A particle in a polyiamond of 29 triangles

·· ▼A ▲B ·· ▲C ·· ·· ··
▼D ▲E ▼F ▲G ▼H ▲I ▼J ··
▲K ▼L ▲M ▼N ▲O ▼P ▲Q ▼R
▼S ▲T ▼U ▲V ▼W ▲X ▼Y ▲Z
·· ·· ·· ▼a ▲b ▼c ·· ··

These equilateral triangles of side 1 are joined along their common edges. Bound the lowest eigenvalue λ₁ of the continuum −∇² with hard walls. How fast do the bounds converge?

Bounds are rounded outwards (lower ones down, upper ones up), and the tabulated levels μ are rounded down. Gaps and errors come from the printed numbers.

The area is 29√3/4, so Faber–Krahn gives λ₁ ≥ 1.446. Along the three lattice directions, chord lengths ℓ are at most (5, 4, 4) in G, N, O and W; (4, 4, 4) in H, I, M, P, U and V; (5, 4, 3) in F and X. Each chord costs at least π²/ℓ², |∇ψ|² is 2/3 of the three squared derivatives' sum, and no triangle, listed or not, has a smaller Σ1/ℓ² than the first, so λ₁ ≥ (2π²/3)(1/25 + 1/16 + 1/16) ≥ 1.085.

Crouzeix–Raviart functions are linear on each triangle and match only at edge midpoints. Their lowest level μ obeys μu = 16u − 4s, where s sums u over the other edges of an edge's two triangles. By Collatz–Wielandt, the largest s/u for any positive u on the 34 inner edges bounds μ from below:

edge | u | s | s/u ≤
AB | 9 | 32 | 3.556
BF | 32 | 9 + 46 + 61 = 116 | 3.625
CH | 31 | 62 + 51 = 113 | 3.646
DE | 26 | 46 + 48 = 94 | 3.616
EF | 46 | 32 + 26 + 48 + 61 = 167 | 3.631
EL | 48 | 26 + 46 + 35 + 65 = 172 | 3.584
FG | 61 | 32 + 46 + 62 + 82 = 222 | 3.640
GH | 62 | 31 + 61 + 82 + 51 = 225 | 3.630
GN | 82 | 61 + 62 + 84 + 91 = 298 | 3.635
HI | 51 | 31 + 62 + 31 + 61 = 185 | 3.628
IJ | 31 | 51 + 61 = 112 | 3.613
IP | 61 | 51 + 31 + 81 + 59 = 222 | 3.640
KL | 35 | 48 + 14 + 65 = 127 | 3.629
KS | 14 | 35 + 15 = 50 | 3.572
LM | 65 | 48 + 35 + 84 + 68 = 235 | 3.616
MN | 84 | 82 + 65 + 68 + 91 = 306 | 3.643
MU | 68 | 65 + 84 + 39 + 59 = 247 | 3.633
NO | 91 | 82 + 84 + 81 + 84 = 331 | 3.638
OP | 81 | 61 + 91 + 84 + 59 = 295 | 3.642
OW | 84 | 91 + 81 + 68 + 65 = 305 | 3.631
PQ | 59 | 61 + 81 + 29 + 44 = 215 | 3.645
QR | 29 | 59 + 44 = 103 | 3.552
QY | 44 | 59 + 29 + 47 + 25 = 160 | 3.637
ST | 15 | 14 + 39 = 53 | 3.534
TU | 39 | 68 + 15 + 59 = 142 | 3.642
UV | 59 | 68 + 39 + 68 + 39 = 214 | 3.628
VW | 68 | 84 + 59 + 39 + 65 = 247 | 3.633
Va | 39 | 59 + 68 + 15 = 142 | 3.642
WX | 65 | 84 + 68 + 47 + 35 = 234 | 3.600
XY | 47 | 44 + 65 + 35 + 25 = 169 | 3.596
Xc | 35 | 65 + 47 + 14 = 126 | 3.600
YZ | 25 | 44 + 47 = 91 | 3.640
ab | 15 | 39 + 14 = 53 | 3.534
bc | 14 | 35 + 15 = 50 | 3.572

So μ ≥ 16 − 4×113/31 = 44/31, from CH. Liu's bound 1/λ₁ ≤ 1/μ + (0.1893h)² allows for what such functions miss on triangles of side h. With h = 1 it gives λ₁ ≥ 1.350. From above, take a continuous piecewise linear ψ with these values on the lattice with h = 1/2, where dots lie on the wall:

     ·   ·   ·       ·
       ·   1   ·   ·   ·
 ·   ·   ·   3   ·   3   ·   ·   ·
   ·   3   7   9   9   7   3   ·
     ·   8  13  15  14   9   ·   ·   ·
   ·   6  13  17  18  15   9   3   ·
 ·   4   9  14  17  17  13   7   ·
   ·   4   7  11  14  13   8   3   ·
     ·   ·   ·   7   9   6   ·   ·   ·
               ·   4   4   ·
                 ·   ·   ·

With Σψ² = 4076 and Σψψ′ = 10776 over neighbouring pairs, λ₁ ≤ 32(12228 − 10776)/(12228 + 10776) ≤ 2.020. On finer meshes, the same two methods give:

h | edges | μ | lower | upper | gap/upper | time
1/2 | 155 | 1.70354 | 1.6779 | 2.0134 | 17% | 10 ms
1/4 | 658 | 1.78567 | 1.7785 | 1.8987 | 6.3% | 30 ms
1/8 | 2708 | 1.817017 | 1.81517 | 1.86013 | 2.4% | 90 ms
1/16 | 10984 | 1.8292388 | 1.82877 | 1.84623 | 0.95% | 1.0 s (also bounding λ₂ to λ₅)

Given λ₂ ≥ 4.06 from the last mesh, Lehmann–Goerisch with 3245 quartic functions narrows this to 1.837422 ≤ λ₁ ≤ 1.837491.

Against λ₁ ≈ 1.83746, halving h divides the lower bound's error by 2.71, 2.65 and 2.57 in turn, and the upper bound's by 2.87, 2.70 and 2.58. The widest corners are 300°, where ψ grows as r^(3/5), so the factor should tend to 2^(6/5) = 2.30 rather than 4.